Bounds on the spread of a 9a₁ hole in bromomethane

Bromomethane, H₃CBr, has C–Br in that order along the threefold axis z, and one H in the yz plane. It has C–H = 1.10 Å, C–Br = 1.95 Å and ∠HCBr = 108°. Ĥ is the Coulomb Hamiltonian of 12 electrons (32 more are frozen) in 9 orbitals: 9a₁² 5e⁴ 10a₁² 6e⁴ of Hartree–Fock (RHF) in cc-pVDZ, and the lowest 3 of the 4 virtual combinations closest to the STO-3G space. Its rounded integrals define a finite-basis problem, not the continuum one. Energies are in eV, with totals counted from E(RHF) = −2612.000 Eh. The Fock levels are 9a₁ −24.33 (41% on Br), 5e −16.48 (52% on C), 10a₁ −13.64 (60% on Br), 6e −10.83 (94% on Br), 11a₁ 7.71 (57% on C) and 7e 16.36 (53% on H). Percentages are uncertified weights of orbitals on sets of like atoms and, below, of vectors in excitations i → a of the RHF determinant (only the largest are listed).

ψ is the lowest of 1292 ¹A′ states (in Cs). An electron is suddenly removed from 9a₁. Bound the probability F(t) that the ion is left less than t above ψ, from k Lanczos steps on the normalized hole state. Their diagonal and off-diagonal elements a_k and b_k are fixed by its first 2k energy moments (ψ comes from an untimed, verified diagonalization). Bounds are rounded outwards. Widths are taken from the printed bounds; other table entries, intermediate steps and diagnostics use unrounded values.

The 9a₁ spin orbital has occupation 0.9989, and its hole spreads over 3048 ²A′ states with mean a₁ = 24.279, against Koopmans' 24.33. The variance, b₁² = 3.673², is 39% 9a₁ 5e → 7e, 19% 5e² → 7e and 16% 10a₁² → 11a₁. By Cantelli, F(20) ≤ 3.673²/(3.673² + 4.279²) ≈ 0.425 and F(32) ≥ 7.721²/(3.673² + 7.721²) ≈ 0.815.

With a₂ = 41.653 and b₂ = 11.424, the orthonormal polynomials at t = 26 are p₁ = 1.721/3.673 = 0.4686 and p₂ = (−15.653×0.4686 − 3.673)/11.424 = −0.9636. So a line at 26 can hold at most 1/(1 + 0.4686² + 0.9636²) ≈ 0.466. It does so when the Lanczos matrix is extended to 3×3 with the diagonal element 26 − 11.424×0.4686/(−0.9636) ≈ 31.6, which gives the rounded weights 0.5196 at 22, 0.4655 at 26 and 0.0149 at 49.5. By the Chebyshev–Markov–Stieltjes inequalities, its weight below t, without and with that line, encloses the true one: F(26) is in [0.519, 0.986]. No gap is needed.

The chain goes on with (a, b) = (42.4, 15.1), (55.8, 21.9), …, and 32 steps take 270 ms. The table bounds F(t), and its last row the most that any cell of a fine partition of the energy axis can hold:
t | k = 1 | k = 2 | k = 4 | k = 8 | k = 16 | k = 32
20 | [0, 0.425] | [0, 0.170] | [0, 0.078] | [0, 0.058] | [0, 0.007] | [0, 0.002]
22 | [0, 0.723] | [0, 0.516] | [0, 0.430] | [0, 0.359] | [0, 0.207] | [0.009, 0.013]
23 | [0, 0.893] | [0, 0.847] | [0, 0.839] | [0.002, 0.810] | [0.066, 0.739] | [0.569, 0.656]
24 | [0, 0.995] | [0.023, 0.979] | [0.135, 0.948] | [0.205, 0.929] | [0.429, 0.838] | [0.637, 0.699]
25 | [0.036, 1] | [0.272, 0.984] | [0.421, 0.967] | [0.514, 0.950] | [0.585, 0.915] | [0.685, 0.792]
26 | [0.179, 1] | [0.519, 0.986] | [0.605, 0.976] | [0.675, 0.963] | [0.698, 0.956] | [0.741, 0.923]
28 | [0.506, 1] | [0.759, 0.988] | [0.779, 0.985] | [0.817, 0.978] | [0.878, 0.968] | [0.944, 0.957]
32 | [0.815, 1] | [0.890, 0.994] | [0.909, 0.990] | [0.926, 0.987] | [0.951, 0.976] | [0.959, 0.970]
any one line | ≤ 1 | ≤ 0.98 | ≤ 0.91 | ≤ 0.87 | ≤ 0.70 | ≤ 0.65

Diagonalization (uncertified) finds the main lines 0.63 at 22.72 (61% 9a₁ hole), 0.11 at 24.47 (47% 5e 6e → 11a₁), 0.19 at 26.21 (70% 10a₁² → 11a₁) and 0.011 at 36.85 (64% 5e² → 7e). The widest interval left, at t = 26, is 0.21 eV from the line at 26.21. By k = 32, at least 35% of the 9a₁ hole is provably outside its strongest line.

For each hole, the same bounds on F at a window's two ends bound the weight in it:
hole | occupation | a₁ | b₁ | k | heaviest Ritz line | window | weight in it
9a₁ | 0.999 | 24.28 | 3.67 | 32 | 0.634 at 22.72 | 21 to 25 | [0.675, 0.783]
5e | 0.993 | 16.58 | 4.95 | 32 | 0.926 at 15.31 | 13 to 17 | [0.926, 0.927]
10a₁ | 0.987 | 13.98 | 3.98 | 32 | 0.973 at 13.34 | 11 to 15 | [0.972, 0.974]
6e | 0.999 | 10.93 | 3.15 | 32 | 0.966 at 10.36 | 8 to 12 | [0.966, 0.967]